Raising a lower bound with T1 and T2 operators, a few at a time: 6 electrons in 5 orbitals of the molecule CN=C=NN=N

The molecule C₂H₄N₄ (SMILES CN=C=NN=N, with its heavy atoms numbered from the left). Bond lengths in Å: C3–N4 1.21; N4–N5 1.31; N5–N6 1.22. We keep 6 electrons in 5 localized RHF/6-31G* orbitals, and freeze the other 38. Filled in the mean field: 1 = σ(N4–N5), 2 = π(N5–N6), 3 = π(C3–N4). Empty: 4 = π*(N5–N6), 5 = σ*(N4–N5).

Let a_p and b_p remove an up and a down electron from orbital p, and E_pq = a_p†a_q + b_p†b_q. Then H = Σ h_pq E_pq + ½ Σ (pq|rs) (E_pq E_rs − δ_qr E_ps) is defined by these rounded integrals, with h_pq = h_qp and (pq|rs) = (qp|rs) = (rs|pq). Any others are set to zero. That can drop small repulsion integrals, apart from their mean field, which we add to h. With that and the rounding, this H is only a model of the active space. Energies are in millihartree.
h11 = −3719, h22 = −2414, h33 = −2637, h44 = −2174, h55 = −2468, h15 = −42, h23 = −179, h24 = −323, h34 = 29
(11|11) = 826, (11|22) = 411, (11|33) = 524, (11|44) = 462, (11|55) = 754, (22|22) = 536, (22|33) = 278, (22|44) = 532, (22|55) = 440, (33|33) = 566, (33|44) = 314, (33|55) = 498, (44|44) = 562, (44|55) = 498, (55|55) = 759
(12|12) = 14, (13|13) = 44, (14|14) = 18, (15|15) = 185, (23|23) = 11, (24|24) = 163, (25|25) = 14, (34|34) = 36, (35|35) = 25, (45|45) = 26
(11|15) = 15, (11|23) = 44, (11|24) = 122, (11|34) = −14, (22|15) = −86, (22|23) = 12, (22|24) = −8, (22|34) = 57, (33|15) = 105, (33|23) = 6, (33|24) = 53, (33|34) = −73, (44|15) = −92, (44|23) = 18, (44|24) = 21, (44|34) = 54, (55|15) = −23, (55|23) = 41, (55|24) = 133, (55|34) = −6
(12|13) = 15, (12|14) = 14, (12|25) = −12, (12|45) = −17, (13|14) = 6, (13|25) = −9, (13|35) = 25, (13|45) = −21, (14|25) = −14, (14|35) = −9, (14|45) = −17, (15|23) = −16, (15|24) = −46, (15|34) = −58, (23|24) = 36, (23|34) = 6, (25|35) = 4, (25|45) = 17, (35|45) = −3

E₀ is the lowest energy of this finite-basis H for N↑ = 3 up and N↓ = 3 down electrons. Write u_p = a_p†a_p and d_p = b_p†b_p for the occupations. ⟨H⟩ is linear in the moments, the expectation values of normal-ordered products, which make up the reduced density matrices (RDMs). As H is real, we can take the state to be real, so that a product and its adjoint have the same moment. We also average every state over exchanging up and down, so that ⟨d1⟩ = ⟨u1⟩ and so on. Minimizing ⟨H⟩ over all values of the moments that meet a chosen set of necessary conditions is a semidefinite program, and gives a lower bound (the variational 2-RDM method, or bootstrap).

The N-representability conditions that we impose are:
- Sum rules: ⟨(N↑ − 3)X⟩ = ⟨(N↓ − 3)X⟩ = 0, where X is 1, a_p†a_q or b_p†b_q.
- The square O†O has ⟨O†O⟩ ≥ 0 for every real combination O of the operators in a chosen basis, so that their moment matrix ⟨A†B⟩ is positive semidefinite. It has a block for each way of changing N↑ and N↓, up to exchanging them: a†a (with b†b and 1), a†b, aa, ba, a†a†, a†b†, a and a†. Complete blocks give the P (pair), Q (hole pair) and G (particle–hole) conditions.

For a cubic operator O, the three-body terms cancel in the anticommutator {O†, O} = O†O + OO†, which we take as its square. So ⟨{O†, O}⟩ ≥ 0 is one more condition on the same moments (Erdahl). Cubic operators in the basis get blocks of their own, with entries ⟨{A†, B}⟩. The blocks are a†aa (with b†ba) and b†aa, which if complete give the T2 condition, and aaa and baa, which give T1.

This H is small enough to diagonalize, so we do that first. To make a trial state, we take the main kets of the exact lowest state, and optimize and round their amplitudes. This trial state, which we don't normalize, gives an upper bound. In its kets, pq creates the singlet pair a_p†b_q† + a_q†b_p†, and pp creates a_p†b_p†.
ψ = 1000|11 22 33⟩ − 196|11 33 44⟩ − 71|22 33 55⟩ − 25|11 22 44⟩ + 23|15 22 34⟩ − 21|11 23 44⟩ + 15|33 44 55⟩ − 13|12 33 45⟩ − 12|11 22 55⟩ + 11|11 24 33⟩ + 8|11 22 34⟩ + 8|15 24 33⟩ − 7|22 33 44⟩ − 5|11 33 55⟩ − 5|13 22 45⟩ − 5|15 22 44⟩ − 4|15 23 44⟩ + 4|22 34 55⟩ + 3|11 23 55⟩ + 3|11 44 55⟩
Its energy is U ≈ −10953.033, and its correlation energy, counted from its first ket, is 55. The orbitals hold 1.99, 1.92, 1.99, 0.08 and 0.01 electrons, each rounded separately. By the gap we mean U minus the lower bound, and by a gain or loss a rise or fall of the lower bound. We also use E₀ to judge our progress and decide when to stop.

We start with every linear and quadratic operator in the basis. The bound is then −10954.350.

At each step we look for single operators or small groups that would rule out the current minimizer, and shortlist them, mainly by cheap estimates that use ψ. We try each candidate by solving again, and keep the one that raises the bound most per operator. Those that we show or work through are picked afterwards: the winner, and a sample that favours large gains and violations. Choices are made before rounding, and ties or very near ties are broken arbitrarily. Gains, losses and computed bounds follow from the rounded gaps, so a very small gain or loss shows as zero. Moments, matrix entries, weights and other diagnostics are each rounded from unrounded values, so they can disagree in the last digits, or show as zero when small. Numbers are computed in floating point unless they are called proved. Proved bounds are rounded outwards, and the windows between them come from the printed numbers, as do percentages. By the minimizer we mean the optimal moments, taken near their analytic centre if they aren't unique.

The dual solution is a certificate: it writes ⟨H⟩ as the bound plus nonnegative terms, such as weighted squares. A term's slack is its value in ψ, so the slacks add up to the gap and show where the bound, or ψ, falls short. In a tight certificate, an operator's square can therefore have a large weight only if the operator nearly annihilates ψ. A certificate's split into squares isn't unique, so squares that we quote in different places can come from different splits.

Step 1. The gap is 1.317. We try 12 candidates, and show 4.
Slack in each block or other part of the certificate, leaving out any that rounds to zero: a†a 0.77, a†b 0.10, ba 0.06, a†a† 0.18, a†b† 0.21.
Gains from some candidates: b1†a4a1, b1†a5a2, b2†a5a1, b2†a4a2 and b5†a5a4 → 0.253; b1†a4a1, b1†a5a2 and b5†a5a4 → 0.037; b4†a5a1 → 0.017; b1a5a1, b5a3a2, b1a4a2, b2a5a2 and b1a4a3 → 0.127.
A larger group can help where its members can't. So when progress is slow, we may also add many of a block's operators at once, and repeatedly drop those that the certificate needs least. Of the groups along the way that are small enough for one step (never over 14) and keep over 15% of the gain that the pruning starts with, we take the one that gains most per operator. Blocks that are hardly violated or lack fewer than four operators are left out. A dash means that the operators added gain too little to be worth pruning, or that pruning left no such group. In block a†aa the pruning starts from only 64 of the missing operators.
block | lowest eigenvalue if complete | missing operators | gain from all | group left by pruning | its gain | per operator
a†aa | −0.0023 | 175 | 1.276 | u1a5, a1†a4a2, a2†a4a1, u2a5, u3a5, u4a5, b1†b5a1, b2†b4a1, b2†b1a4, d2a5, d3a5, d4a5, b5†b4a4, d5a5 | 0.300 | 0.021
b†aa | −0.0015 | 50 | 1.122 | b1†a4a1, b1†a5a2, b2†a5a1, b2†a4a2, b4†a3a2, b5†a5a4 | 0.392 | 0.065
baa | −0.0014 | 50 | 1.038 | b1a2a1, b4a5a1, b2a3a2, b3a3a2, b4a3a2, b2a4a2, b4a4a2, b5a5a2, b4a4a3 | 0.322 | 0.036
We keep b1†a4a1, b1†a5a2, b2†a5a1, b2†a4a2, b4†a3a2 and b5†a5a4.

In tables, O combines the new operators, and perhaps some already in the basis, so that its square has a negative average at the minimizer.

Step 2, showing only what we keep:
step | gap | add | O | ⟨{O†, O}⟩ | in ψ | gain
2 | 0.925 | b5†a2a1 | b2†a4a2 + 0.1 b1†a5a2 + 0.02 b4†a3a2 − 0.01 b5†a2a1 | −0.00010 | 0.00011 | 0.073

If a square averages to −v at the minimizer, forcing it up to zero should raise the bound by about kv²/2, where k is its stiffness. A new operator often gains more than that, since it allows other squares too. One extra solve gives the stiffness of every square: 1/k = gᵀ(∇²Φ)⁻¹g, where g is the gradient of that average with respect to the independent moments, and Φ = −μ Σ log det is the interior-point solver's barrier, summed over the blocks and scalar inequalities, at the central path's point with μ = gap/200.

Step 3. The gap is 0.852. We try 22 candidates, and show 11.
Slack by part: a†a 0.45, a†b 0.07, ba 0.03, a†a† 0.11, a†b† 0.14, b†aa 0.05.
Terms with most slack, taking at most one from each block: the square of a1†a5 + b1†b5 − 0.37 a2†a4 + 0.53 + … with weight 471 has 0.15; the square of a1†a5† − 0.47 a2†a4† − 0.31 a3†a4† + 0.03 a2†a3† with weight 716 has 0.06; the square of b2†a4a2 + 0.96 b2†a5a1 + 0.43 b5†a5a4 − 0.33 b1†a4a1 + … with weight 323 has 0.044.
(a) The minimizer has ⟨u5⟩ = 0.0078 (0.0072 in ψ). For A = b1a5a1, B = b5a5a1 and C = b3a5a3,
⟨{A†, A}⟩ = 1 − 2⟨u1⟩ − ⟨u5⟩ + ⟨u1u5⟩ + ⟨u1d1⟩ + ⟨u1d5⟩ = 0.00019
⟨{A†, B}⟩ = −⟨a1†a5⟩ + ⟨d1a1†a5⟩ + ⟨d5a1†a5⟩ = 0.00014, ⟨{B†, B}⟩ = 1 − ⟨u1⟩ − 2⟨u5⟩ + ⟨u1u5⟩ + ⟨u1d5⟩ + ⟨u5d5⟩ = 0.0002
⟨{A†, C}⟩ = ⟨a1†b1†b3a3⟩ = 0.00148, ⟨{B†, C}⟩ = ⟨a1†b5†b3a3⟩ = 0.0000, ⟨{C†, C}⟩ = 1 − 2⟨u3⟩ − ⟨u5⟩ + ⟨u3u5⟩ + ⟨u3d3⟩ + ⟨u3d5⟩ = 0.0067
So O = A − 0.4B − 0.2C has ⟨{O†, O}⟩ = −0.00021, against 0.00012 in ψ.
Adding b1a5a1, b5a5a1 and b3a5a3 would give the enlarged matrix the lowest eigenvalue −0.00018, whose eigenvector's square has stiffness 1500000, which suggests a gain of 0.024. They gain 0.025, though none of them helps alone.
(b) The minimizer has ⟨u2d5⟩ = 0.00677 (0.00651 in ψ). For A = b2†a5a1, B = b1†a3a1, C = b1†a4a1 and D = b5†a2a1,
⟨{A†, A}⟩ = ⟨u2⟩ + ⟨u1u5⟩ − ⟨u1d2⟩ − ⟨u2d5⟩ = 0.000058
⟨{A†, B}⟩ = −⟨a1†b5†b3a2⟩ = −0.000289, ⟨{B†, B}⟩ = ⟨u1⟩ + ⟨u1u3⟩ − ⟨u1d1⟩ − ⟨u1d3⟩ = 0.00159
⟨{A†, C}⟩ = −⟨a1†b5†b4a2⟩ = −0.00022, ⟨{B†, C}⟩ = ⟨u1a3†a4⟩ − ⟨d1a3†a4⟩ = −0.00011, ⟨{C†, C}⟩ = ⟨u1⟩ + ⟨u1u4⟩ − ⟨u1d1⟩ − ⟨u1d4⟩ = 0.0024
⟨{A†, D}⟩ = −⟨a2†b2†b5a5⟩ = −0.0005, ⟨{B†, D}⟩ = −⟨a1†b2†b3a5⟩ = 0.000, ⟨{C†, D}⟩ = −⟨a1†b2†b4a5⟩ = −0.024, ⟨{D†, D}⟩ = ⟨u5⟩ + ⟨u1u2⟩ − ⟨u1d5⟩ − ⟨u2d5⟩ = 0.95
So O = A + 0.2B + 0.1C + 0.004D has ⟨{O†, O}⟩ = −0.000026, against 0.00018 in ψ.
Adding b1†a3a1 would give eigenvalue −0.000045 and stiffness 1300000, so we expect 0.001. It gains 0.005.
Gains from other candidates: b1†a3a1 and b4†a5a1 → 0.046; b1†a5a3, b2†a4a3 and b3†a5a1 → 0.161; b2†a4a3 → 0.029; b2†a4a3, b3†a5a1 and b5†a3a1 → 0.164; b3†a3a2 → 0.002; b3†a4a2 → 0.029; b3†a4a3 → 0.002; b5†a5a2 → 0.005; b1a5a1 and b3a5a3 → 0.012.
We keep b2†a4a3, b3†a5a1 and b5†a3a1.

Step 4. The gap is 0.688. We try 19 candidates, and show 8.
(a) The minimizer has ⟨u3d4⟩ = 0.0397 (0.0394 in ψ) and ⟨a2†b2†b3a3⟩ = 0.0056 (0.0047 in ψ; coefficient 22 in ⟨H⟩, counting every term with this moment). For A = b3†a4a2, B = b1†a4a1 and C = b2†a4a3,
⟨{A†, A}⟩ = ⟨u3⟩ + ⟨u2u4⟩ − ⟨u2d3⟩ − ⟨u3d4⟩ = 0.00089
⟨{A†, B}⟩ = −⟨a1†b2†b1a3⟩ = −0.00056, ⟨{B†, B}⟩ = ⟨u1⟩ + ⟨u1u4⟩ − ⟨u1d1⟩ − ⟨u1d4⟩ = 0.0025
⟨{A†, C}⟩ = −⟨a2†b2†b3a3⟩ = −0.00560, ⟨{B†, C}⟩ = −⟨a1†b2†b1a3⟩ = −0.0006, ⟨{C†, C}⟩ = ⟨u2⟩ − ⟨u2d3⟩ − ⟨u2d4⟩ + ⟨u3u4⟩ = 0.0376
So O = A + 0.2B + 0.15C has ⟨{O†, O}⟩ = −0.00010, against 0.00016 in ψ.
Adding b3†a4a2 would give eigenvalue −0.00024 and stiffness 1300000, so we expect 0.037. It gains 0.059.
(b) The minimizer has ⟨u3d4⟩ = 0.0397 (0.0394 in ψ) and ⟨a3†a4⟩ = 0.0078 (0.0072 in ψ; coefficient 116 in ⟨H⟩). For A = b3†a4a2, B = b4†a4a2, C = b1†a4a1 and D = b2†a4a3,
⟨{A†, A}⟩ = ⟨u3⟩ + ⟨u2u4⟩ − ⟨u2d3⟩ − ⟨u3d4⟩ = 0.00089
⟨{A†, B}⟩ = ⟨a3†a4⟩ − ⟨d2a3†a4⟩ − ⟨d4a3†a4⟩ = 0.00081, ⟨{B†, B}⟩ = ⟨u4⟩ + ⟨u2u4⟩ − ⟨u2d4⟩ − ⟨u4d4⟩ = 0.0018
⟨{A†, C}⟩ = −⟨a1†b2†b1a3⟩ = −0.00056, ⟨{B†, C}⟩ = −⟨a1†b2†b1a4⟩ = 0.0001, ⟨{C†, C}⟩ = ⟨u1⟩ + ⟨u1u4⟩ − ⟨u1d1⟩ − ⟨u1d4⟩ = 0.0025
⟨{A†, D}⟩ = −⟨a2†b2†b3a3⟩ = −0.00560, ⟨{B†, D}⟩ = −⟨a2†b2†b4a3⟩ = −0.0015, ⟨{C†, D}⟩ = −⟨a1†b2†b1a3⟩ = −0.0006, ⟨{D†, D}⟩ = ⟨u2⟩ − ⟨u2d3⟩ − ⟨u2d4⟩ + ⟨u3u4⟩ = 0.038
So O = A − 0.3B + 0.2C + 0.14D has ⟨{O†, O}⟩ = −0.00030, against 0.00016 in ψ.
Adding b3†a4a2 and b4†a4a2 would give eigenvalue −0.00037 and stiffness 1000000, so we expect 0.068. They gain 0.132, and separately they gain 0.059 and 0.021.
Gains from other candidates: b1†a5a3 → 0.021; b3†a4a3 → 0.042; b4†a5a1 → 0.040; b5†a5a3 → 0.006; b5a3a1, b3a5a1 and b1a5a2 → 0.023; b3a5a1 and b1a5a2 → 0.002.
We keep b3†a4a2 and b4†a4a2.

Step 5. The gap is 0.556. We try 17 candidates.
Terms with most slack: the square of a1†a5 + b1†b5 − 0.44 a2†a4 + 0.79 + … with weight 418 has 0.15.
As a check, we then solve for each operator not yet in block b†aa, with these gains: b1†a2a1 → 0.005; b1†a3a1 → 0.007; b1†a5a1 → 0.000; b1†a3a2 → 0.000; b1†a4a2 → 0.000; b1†a4a3 → 0.000; b1†a5a3 → 0.007; b1†a5a4 → 0.004; b2†a2a1 → 0.000; b2†a3a1 → 0.000; b2†a4a1 → 0.000; b2†a3a2 → 0.017; b2†a5a2 → 0.000; b2†a5a3 → 0.000; b2†a5a4 → 0.000; b3†a2a1 → 0.000; b3†a3a1 → 0.000; b3†a4a1 → 0.000; b3†a3a2 → 0.012; b3†a5a2 → 0.000; b3†a4a3 → 0.035; b3†a5a3 → 0.000; b3†a5a4 → 0.000; b4†a2a1 → 0.000; b4†a3a1 → 0.000; b4†a4a1 → 0.000; b4†a5a1 → 0.013; b4†a5a2 → 0.000; b4†a4a3 → 0.009; b4†a5a3 → 0.000; b4†a5a4 → 0.000; b5†a4a1 → 0.002; b5†a5a1 → 0.000; b5†a3a2 → 0.000; b5†a4a2 → 0.000; b5†a5a2 → 0.005; b5†a4a3 → 0.000; b5†a5a3 → 0.006.
The best of these is also the best of our candidates. We keep b3†a4a3, which takes two electrons from π(C3–N4) and π*(N5–N6) and puts one into π(C3–N4).

Step 6. The gap is 0.521. We try 18 candidates, and show 7.
Gains from some candidates: b1†a2a1 → 0.009; b1†a3a1 → 0.007; b1†a5a3 → 0.022; b3†a3a2 → 0.006; b4†a5a1 → 0.017; b5†a5a3 → 0.007; b3a3a1 and b5a5a1 → 0.001.
We again add many operators at once and prune them. In block a†aa the pruning starts from only 64 of the missing operators.
block | lowest eigenvalue if complete | missing operators | gain from all | group left by pruning | its gain | per operator
a†aa | −0.0012 | 175 | 0.480 | – | – | –
b†aa | −0.00067 | 37 | 0.326 | b1†a5a3, b1†a5a4 | 0.053 | 0.027
baa | −0.00059 | 50 | 0.292 | b1a2a1, b1a3a1, b5a4a1, b4a5a1, b2a3a2, b3a3a2, b4a3a2, b2a4a2, b4a4a2, b5a5a2, b5a5a3, b1a5a4, b5a5a4 | 0.110 | 0.0085
We keep b1†a5a3 and b1†a5a4.

Step 7. The gap is 0.468. We try 15 candidates, and show 9.
The minimizer has ⟨u5⟩ = 0.0077 (0.0072 in ψ). For A = b5a5a1 and B = b3a3a1,
⟨{A†, A}⟩ = 1 − ⟨u1⟩ − 2⟨u5⟩ + ⟨u1u5⟩ + ⟨u1d5⟩ + ⟨u5d5⟩ = 0.00009
⟨{A†, B}⟩ = ⟨a3†b3†b5a5⟩ = −0.0140, ⟨{B†, B}⟩ = 1 − ⟨u1⟩ − 2⟨u3⟩ + ⟨u1u3⟩ + ⟨u1d3⟩ + ⟨u3d3⟩ = 0.99
So O = A + 0.01B has ⟨{O†, O}⟩ = −0.000091, against 0.000093 in ψ.
Adding b3a3a1 and b5a5a1 would give eigenvalue −0.00011 and stiffness 1400000, so we expect 0.008. They gain 0.008, though neither helps alone.
Other candidates:
add | lowest eigenvector of the enlarged matrix | eigenvalue −v | eigenvector's square in ψ | k | kv²/2 | gain
b1†a2a1 | 0.7 b2†a5a1 − 0.4 b3†a4a2 + 0.3 b3†a5a1 + 0.2 b1†a2a1 + … | −0.00010 | 0.000075 | 860000 | 0.004 | 0.011
b1†a2a1, b1†a3a1, b2†a3a2, b4†a4a3, b5†a5a3 | 0.5 b2†a5a1 + 0.5 b1†a3a1 + 0.3 b2†a3a2 + 0.3 b4†a4a3 + … | −0.00036 | 0.00011 | 360000 | 0.023 | 0.074
b1†a3a1 | 0.7 b2†a5a1 + 0.4 b5†a5a4 − 0.3 b3†a4a3 + 0.2 b1†a3a1 + … | −0.000058 | 0.000087 | 1900000 | 0.003 | 0.011
b1†a3a1, b2†a3a2 | 0.6 b2†a3a2 + 0.5 b2†a5a1 + 0.4 b2†a4a2 + 0.3 b1†a3a1 + … | −0.00022 | 0.00011 | 640000 | 0.015 | 0.027
b3†a3a2 | 0.5 b3†a4a2 + 0.5 b3†a3a2 + 0.4 b3†a4a3 + 0.4 b2†a4a2 + … | −0.00012 | 0.000042 | 470000 | 0.003 | 0.009
b4†a5a1 | 0.8 b4†a5a1 − 0.4 b2†a5a1 + 0.2 b2†a4a3 + 0.2 b3†a5a1 + … | −0.00014 | 0.00012 | 830000 | 0.008 | 0.013
b4†a4a3 | 0.7 b1†a5a3 + 0.3 b4†a4a3 + 0.3 b3†a4a2 + 0.3 b3†a5a1 + … | −0.000062 | 0.000087 | 2200000 | 0.004 | 0.010
b5†a5a3 | 0.7 b2†a5a1 + 0.4 b3†a4a2 + 0.3 b5†a5a4 + 0.1 b5†a5a3 + … | −0.000023 | 0.000023 | 6200000 | 0.002 | 0.006
We keep b1†a2a1, b1†a3a1, b2†a3a2, b4†a4a3 and b5†a5a3. The new certificate has b5†a5a3 in the square of b1†a4a1 − 0.8 b1†a5a3 + 0.53 b1†a3a1 − 0.32 b5†a5a3 + …, with weight 148.

Step 8. The gap is 0.394. We try 12 candidates, and show 7.
Slack by part: a†a 0.239, a†b 0.004, ba 0.015, a†a† 0.002, a†b† 0.070, b†aa 0.064.
(a) The minimizer has ⟨u5⟩ = 0.0076 (0.0072 in ψ). For A = b5a5a1 and B = b3a3a1,
⟨{A†, A}⟩ = 1 − ⟨u1⟩ − 2⟨u5⟩ + ⟨u1u5⟩ + ⟨u1d5⟩ + ⟨u5d5⟩ = 0.00004
⟨{A†, B}⟩ = ⟨a3†b3†b5a5⟩ = −0.0133, ⟨{B†, B}⟩ = 1 − ⟨u1⟩ − 2⟨u3⟩ + ⟨u1u3⟩ + ⟨u1d3⟩ + ⟨u3d3⟩ = 0.99
So O = A + 0.01B has ⟨{O†, O}⟩ = −0.00013, against 0.000093 in ψ.
Adding b3a3a1 and b5a5a1 would give eigenvalue −0.00014 and stiffness 2000000, so we expect 0.020. They gain 0.014, though neither helps alone.
(b) The minimizer has ⟨u4d5⟩ = 0.0020 (0.0016 in ψ) and ⟨u1d4⟩ = 0.03935 (0.03901 in ψ). For A = b4†a5a1 and B = b5†a5a3,
⟨{A†, A}⟩ = ⟨u4⟩ + ⟨u1u5⟩ − ⟨u1d4⟩ − ⟨u4d5⟩ = −0.00006
⟨{A†, B}⟩ = −⟨a1†b5†b4a3⟩ = −0.00059, ⟨{B†, B}⟩ = ⟨u5⟩ + ⟨u3u5⟩ − ⟨u3d5⟩ − ⟨u5d5⟩ = 0.0026
So O = A + 0.2B has ⟨{O†, O}⟩ = −0.00019, against 0.000086 in ψ.
Adding b4†a5a1 would give eigenvalue −0.00032 and stiffness 440000, so we expect 0.023. It gains 0.044.
(c) The minimizer has ⟨u5⟩ = 0.0076 (0.0072 in ψ). For A = b5a5a1 and B = b3a5a4,
⟨{A†, A}⟩ = 1 − ⟨u1⟩ − 2⟨u5⟩ + ⟨u1u5⟩ + ⟨u1d5⟩ + ⟨u5d5⟩ = 0.00004
⟨{A†, B}⟩ = ⟨a1†b5†b3a4⟩ = 0.00044, ⟨{B†, B}⟩ = 1 − ⟨u3⟩ − ⟨u4⟩ − ⟨u5⟩ + ⟨u3d4⟩ + ⟨u3d5⟩ + ⟨u4u5⟩ = 0.0013
So O = A − 0.3B has ⟨{O†, O}⟩ = −0.00011, against 0.000094 in ψ.
Adding b5a5a1 and b3a5a4 would give eigenvalue −0.00010 and stiffness 2100000, so we expect 0.011. They gain 0.009, though neither helps alone.
Gains from other candidates: b3†a3a2 → 0.011; b5†a4a1 → 0.004; b5†a5a2 → 0.006; b2a3a2, b3a3a2 and b4a4a2 → 0.006.
We keep b4†a5a1, which takes two electrons from σ(N4–N5) and σ*(N4–N5) and puts one into π*(N5–N6). Since b4†a5a1 takes an electron from the nearly empty σ*(N4–N5), and its adjoint puts an electron into the nearly full σ(N4–N5), both nearly annihilate ψ, and its square averages to only 0.0002 there. The new certificate has b4†a5a1 in the square of b4†a5a1 − 0.64 b2†a5a1 + 0.59 b1†a3a1 + 0.55 b2†a3a2 + …, with weight 171, and its cross terms with b4†a5a1 supply −217 of the coefficient −1292 of ⟨a2†a4⟩ in ⟨H⟩.

Step 9. The gap is 0.350. We try 12 candidates, and show 5.
add | eigenvector | −v | in ψ | k | kv²/2 | gain
b3†a3a2 | 0.5 b3†a3a2 − 0.5 b1†a5a3 + 0.4 b3†a4a3 + 0.3 b4†a4a2 + … | −0.00010 | 0.000028 | 2400000 | 0.012 | 0.019
b3†a3a2, b5†a4a1, b5†a5a2 | 0.5 b4†a4a2 + 0.4 b3†a3a2 − 0.4 b1†a5a3 + 0.4 b1†a2a1 + … | −0.00020 | 0.000026 | 1600000 | 0.032 | 0.056
b5†a4a1 | 0.5 b4†a5a1 + 0.4 b2†a3a2 + 0.3 b1†a3a1 + 0.03 b5†a4a1 + … | −0.000033 | 0.000012 | 24000000 | 0.013 | 0.018
b5†a4a1, b5†a5a2 | 0.5 b1†a2a1 − 0.5 b5†a5a2 − 0.4 b1†a5a3 + 0.3 b4†a4a2 + … | −0.00013 | 0.000040 | 2100000 | 0.018 | 0.038
b5†a5a2 | 0.5 b1†a2a1 − 0.4 b1†a5a3 − 0.4 b5†a5a2 + 0.3 b4†a4a3 + … | −0.000068 | 0.000072 | 3000000 | 0.007 | 0.013
We keep b3†a3a2, which takes two electrons from π(N5–N6) and π(C3–N4) and puts one into π(C3–N4).

Step 10. The gap is 0.331. We try 12 candidates, and show 4.
Gains from some candidates: b2†a2a1, b3†a3a1 and b4†a4a1 → 0.002; b2†a5a2, b3†a5a3 and b4†a5a4 → 0.006; b5†a4a1 → 0.013; b5†a5a2 → 0.012.
We again add many operators at once and prune them. In block a†aa the pruning starts from only 64 of the missing operators.
block | lowest eigenvalue if complete | missing operators | gain from all | group left by pruning | its gain | per operator
a†aa | −0.00071 | 175 | 0.291 | – | – | –
b†aa | −0.00041 | 28 | 0.136 | b2†a4a1, b2†a5a2, b2†a5a4, b3†a4a1, b3†a5a2, b4†a2a1, b4†a3a1, b4†a5a4, b5†a4a1, b5†a5a2 | 0.062 | 0.0062
baa | −0.00037 | 50 | 0.135 | b2a2a1, b3a2a1, b2a3a1, b3a3a1, b4a4a1, b5a5a1, b4a5a2, b2a5a4, b4a5a4 | 0.023 | 0.0026
We keep b5†a4a1, which takes two electrons from σ(N4–N5) and π*(N5–N6) and puts one into σ*(N4–N5).

Step 11. The gap is 0.318. We try 7 candidates, and show 2.
Terms with most slack: the square of a1†a5 + b1†b5 − 0.34 a2†a4 + 0.51 + … with weight 466 has 0.14; the square of b3†a5a1 + 0.92 b1†a5a3 + 0.71 b2†a4a3 + 0.66 b2†a4a2 + … with weight 253 has 0.028.
For A = b2†a2a1, B = b3†a3a1 and C = b4†a4a1,
⟨{A†, A}⟩ = ⟨u2⟩ + ⟨u1u2⟩ − ⟨u1d2⟩ − ⟨u2d2⟩ = 0.000551
⟨{A†, B}⟩ = −⟨a2†b3†b2a3⟩ = −0.000461, ⟨{B†, B}⟩ = ⟨u3⟩ + ⟨u1u3⟩ − ⟨u1d3⟩ − ⟨u3d3⟩ = 0.00155
⟨{A†, C}⟩ = −⟨a2†b4†b2a4⟩ = −0.000409, ⟨{B†, C}⟩ = −⟨a3†b4†b3a4⟩ = −0.001376, ⟨{C†, C}⟩ = ⟨u4⟩ + ⟨u1u4⟩ − ⟨u1d4⟩ − ⟨u4d4⟩ = 0.00263
So O = A + 0.8B + 0.6C has ⟨{O†, O}⟩ = −0.000060, against 0.000085 in ψ.
Adding b2†a2a1, b3†a3a1 and b4†a4a1 would give eigenvalue −0.000032 and stiffness 2000000, so we expect 0.001. They gain 0.001.
Gains from other candidates: b5†a5a2 → 0.024.
We keep b5†a5a2, which takes two electrons from π(N5–N6) and σ*(N4–N5) and puts one into σ*(N4–N5).

Step 12. The gap is 0.294. We try 3 candidates, and show 2.
Slack by part: a†a 0.195, a†b 0.003, ba 0.012, a†a† 0.004, a†b† 0.031, b†aa 0.049.
Gains from some candidates: b2†a4a1, b2†a5a2, b3†a5a2, b4†a2a1 and b4†a5a2 → 0.002; b4a2a1, b4a3a1, b5a5a1, b3a5a2 and b4a5a3 → 0.002.
We again add many operators at once and prune them. In block a†aa the pruning starts from only 64 of the missing operators.
block | lowest eigenvalue if complete | missing operators | gain from all | group left by pruning | its gain | per operator
a†aa | −0.00053 | 175 | 0.254 | – | – | –
b†aa | −0.00040 | 26 | 0.099 | b1†a3a2, b1†a4a2, b2†a2a1, b2†a4a1, b2†a5a2, b2†a5a4, b3†a2a1, b3†a4a1, b3†a5a2, b4†a2a1, b4†a3a1, b4†a5a2, b4†a5a4, b5†a3a2 | 0.055 | 0.0039
baa | −0.00034 | 50 | 0.104 | b2a2a1, b3a2a1, b2a3a1, b3a3a1, b4a3a1, b4a4a1, b5a5a1, b2a5a2, b3a5a2, b4a5a2, b4a5a3, b2a5a4, b4a5a4 | 0.054 | 0.0042
We keep b2a2a1, b3a2a1, b2a3a1, b3a3a1, b4a3a1, b4a4a1, b5a5a1, b2a5a2, b3a5a2, b4a5a2, b4a5a3, b2a5a4 and b4a5a4.

Step 13. The gap is 0.240. We try 11 candidates, and show 7.
add | eigenvector | −v | in ψ | k | kv²/2 | gain
b4a2a1 | 0.7 b5a5a1 + 0.5 b4a2a1 + 0.4 b4a5a2 − 0.2 b4a4a1 + … | −0.00020 | 0.000069 | 560000 | 0.011 | 0.013
b2a4a1 | 0.7 b5a5a1 + 0.6 b2a5a4 − 0.2 b4a4a1 + 0.2 b2a4a1 + … | −0.000063 | 0.000018 | 5500000 | 0.011 | 0.012
b3a4a1 | 0.9 b2a5a4 − 0.2 b4a4a1 + 0.2 b4a5a2 + 0.03 b3a4a1 + … | −0.000019 | 0.000057 | 7000000 | 0.001 | 0.003
b1a5a1 | 0.7 b4a5a2 + 0.4 b2a5a4 − 0.4 b4a4a1 − 0.2 b1a5a1 + … | −0.000010 | 0.000045 | 20000000 | 0.001 | 0.003
b1a3a2 | 0.7 b5a5a1 − 0.4 b4a5a2 + 0.4 b4a5a3 + 0.008 b1a3a2 + … | −0.000012 | 0.000032 | 5700000 | <0.001 | 0.002
b5a4a3 | 0.8 b4a5a2 − 0.4 b4a4a1 + 0.3 b4a5a3 + 0.1 b5a4a3 + … | −0.0000092 | 0.000044 | 18000000 | 0.001 | 0.002
b3a5a3 | 0.7 b4a5a2 + 0.5 b2a5a4 − 0.4 b4a4a1 − 0.04 b3a5a3 + … | −0.0000086 | 0.000044 | 52000000 | 0.002 | 0.004
We keep b4a2a1, which takes three electrons from σ(N4–N5), π(N5–N6) and π*(N5–N6). Since b4a2a1 takes an electron from the nearly empty π*(N5–N6), and its adjoint puts an electron into the nearly full σ(N4–N5), both nearly annihilate ψ, and its square averages to only 0.0019 there. The new certificate has b4a2a1 in the square of b4a5a2 + 0.63 b5a5a1 − 0.57 b4a4a1 + 0.25 b4a2a1 + …, with weight 123, and its cross terms with b4a2a1 supply −61 of the coefficient −296 of ⟨u2a1†a5⟩ in ⟨H⟩.

Step 14. The gap is 0.227. We try 14 candidates, and show 6.
Terms with most slack: the square of a1†a5 + b1†b5 − 0.25 a3†a4 + 0.52 + … with weight 580 has 0.12.
Gains from some candidates: b2a4a1 → 0.006; b1a3a2, b5a4a2 and b5a4a3 → 0.004; b1a3a2 and b5a4a3 → 0.004; b5a4a3 → 0.001; b2a5a3 → 0.005; b3a5a4 → 0.004.
We again add many operators at once and prune them. In block a†aa the pruning starts from only 64 of the missing operators.
block | lowest eigenvalue if complete | missing operators | gain from all | group left by pruning | its gain | per operator
a†aa | −0.00030 | 175 | 0.187 | – | – | –
b†aa | −0.00011 | 26 | 0.040 | b1†a5a1, b1†a3a2, b2†a2a1, b2†a4a1, b2†a5a2, b2†a5a4, b3†a2a1, b3†a4a1, b3†a5a2, b4†a2a1, b4†a3a1, b4†a5a2, b4†a5a4 | 0.009 | 0.0007
baa | −0.00014 | 36 | 0.037 | b3a4a1, b2a5a3, b3a5a4 | 0.013 | 0.0043
We keep b2a4a1, which takes three electrons from σ(N4–N5), π(N5–N6) and π*(N5–N6).

Step 15. The gap is 0.221. We try 11 candidates, and show 7.
add | eigenvector | −v | in ψ | k | kv²/2 | gain
b1a3a2, b5a4a2 | 0.7 b4a5a2 + 0.5 b5a4a2 − 0.3 b4a5a3 + 0.2 b4a2a1 + … | −0.000079 | 0.000050 | 560000 | 0.002 | 0.006
b1a3a2, b5a4a2, b5a4a3 | 0.6 b4a5a3 + 0.6 b5a4a3 − 0.4 b4a5a2 − 0.3 b5a4a2 + … | −0.00012 | 0.00012 | 390000 | 0.003 | 0.007
b1a3a2, b5a4a3 | 0.7 b4a5a3 + 0.6 b5a4a3 − 0.3 b4a4a1 − 0.2 b4a5a2 + … | −0.00011 | 0.00014 | 450000 | 0.003 | 0.006
b5a4a2, b5a4a3 | 0.5 b4a5a2 + 0.4 b5a4a3 + 0.4 b4a5a3 − 0.4 b4a4a1 + … | −0.000054 | 0.000083 | 580000 | 0.001 | 0.002
b5a4a3 | 0.9 b4a5a2 − 0.3 b2a5a4 − 0.3 b4a4a1 + 0.2 b5a4a3 + … | −0.000010 | 0.000016 | 7700000 | <0.001 | 0.002
b2a5a3 | 0.8 b5a5a1 − 0.4 b4a5a2 − 0.3 b2a5a4 − 0.03 b2a5a3 + … | −0.0000026 | 0.000010 | 92000000 | <0.001 | 0.001
b3a5a4 | 0.6 b3a5a4 + 0.6 b2a5a4 − 0.4 b4a4a1 + 0.2 b4a5a3 + … | −0.000031 | 0.000076 | 2900000 | 0.001 | 0.005
We keep b3a5a4, which takes three electrons from π(C3–N4), π*(N5–N6) and σ*(N4–N5).

Step 16. The gap is 0.216. We try 13 candidates, and show 7.
Gains from some candidates: b1a3a2 → 0.003; b1a3a2, b5a3a2 and b5a4a2 → 0.008; b1a3a2 and b5a4a2 → 0.007; b1a3a2, b5a4a2 and b5a4a3 → 0.008; b1a3a2 and b5a4a3 → 0.007; b5a4a2 → 0.001; b5a4a3 → 0.002.
We again add many operators at once and prune them. In block a†aa the pruning starts from only 64 of the missing operators.
block | lowest eigenvalue if complete | missing operators | gain from all | group left by pruning | its gain | per operator
a†aa | −0.00031 | 175 | 0.176 | – | – | –
b†aa | −0.00015 | 26 | 0.030 | b1†a5a1, b1†a3a2, b2†a2a1, b2†a4a1, b2†a5a2, b2†a5a4, b3†a2a1, b3†a4a1, b3†a5a2, b4†a2a1, b4†a3a1, b4†a5a2, b4†a5a4 | 0.006 | 0.0005
baa | −0.00017 | 34 | 0.026 | b1a3a2, b5a4a2 | 0.007 | 0.0035
We keep b1a3a2 and b5a4a2.

At step 7 we also tried adding many operators at once and pruning them, but got no better small group. With 42 operators added, the bound is −10953.242 and the gap is 0.209. We stop here, after trying two more steps and undoing them, because they gain little per operator. The first one's best candidate, b5a3a2, b1a4a2, b1a4a3 and b3a5a3, found by adding many operators at once and pruning them, would gain 0.009, which is only 0.0023 per operator.

To judge what completing one block would gain, we can add up kv²/2 over the negative eigenvectors that it would have at the last minimizer:
block | lowest eigenvalue | Σ kv²/2 | gain
a†aa | −0.00028 | 0.15 | 0.169
b†aa | −0.000077 | 0.016 | 0.024
aaa | 0 | 0 | 0.000
baa | −0.000049 | 0.008 | 0.019
Completing every cubic block would leave a gap of 0.040.

To see which of the first 15 choices still matter, we take each out of the final basis in turn:
operators | gain when added | loss if removed now
b1†a4a1, b1†a5a2, b2†a5a1, b2†a4a2, b4†a3a2, b5†a5a4 | 0.392 | 0.255
b5†a2a1 | 0.073 | 0.025
b2†a4a3, b3†a5a1, b5†a3a1 | 0.164 | 0.121
b3†a4a2, b4†a4a2 | 0.132 | 0.031
b3†a4a3 | 0.035 | 0.023
b1†a5a3, b1†a5a4 | 0.053 | 0.077
b1†a2a1, b1†a3a1, b2†a3a2, b4†a4a3, b5†a5a3 | 0.074 | 0.041
b4†a5a1 | 0.044 | 0.022
b3†a3a2 | 0.019 | 0.006
b5†a4a1 | 0.013 | 0.011
b5†a5a2 | 0.024 | 0.006
b2a2a1, b3a2a1, b2a3a1, b3a3a1, b4a3a1, b4a4a1, b5a5a1, b2a5a2, b3a5a2, b4a5a2, b4a5a3, b2a5a4, b4a5a4 | 0.054 | 0.085
b4a2a1 | 0.013 | 0.003
b2a4a1 | 0.006 | 0.011
b3a5a4 | 0.005 | 0.006

The sum-of-squares certificate for the conditions that we chose, rounded to rational numbers and verified in exact arithmetic, proves E₀ ≥ −10953.242. These are some of its main squares:
weight | operator | slack
546 | b1†a5a3 + 0.66 b2†a5a1 + 0.41 b2†a4a2 + 0.41 b3†a4a2 + … | 0.016
467 | b5†a5a4 − 0.73 b1†a4a1 + 0.3 b3†a4a2 − 0.23 b3†a5a1 + … | 0.003
346 | b3†a4a3 − 0.55 b2†a5a1 + 0.45 b2†a4a3 + 0.34 b2†a4a2 + … | 0.004
339 | b3†a5a1 + 0.74 b2†a4a3 + 0.43 b2†a5a1 + 0.35 b2†a3a2 + … | 0.006
164 | b4a5a2 + 0.63 b2a5a4 − 0.41 b4a4a1 + 0.24 b4a2a1 + … | 0.003
98 | b2a5a4 + 0.6 b4a5a3 + 0.6 b3a5a4 − 0.53 b4a4a1 + … | 0.011

With the trial state, we have proved −10953.242 ≤ E₀ ≤ −10953.032, a window of 0.210, or 0.38% of ψ's correlation energy. Our earlier diagonalization gave E₀ ≈ −10953.060, so the lower bound is off by 0.182 and the upper by 0.028.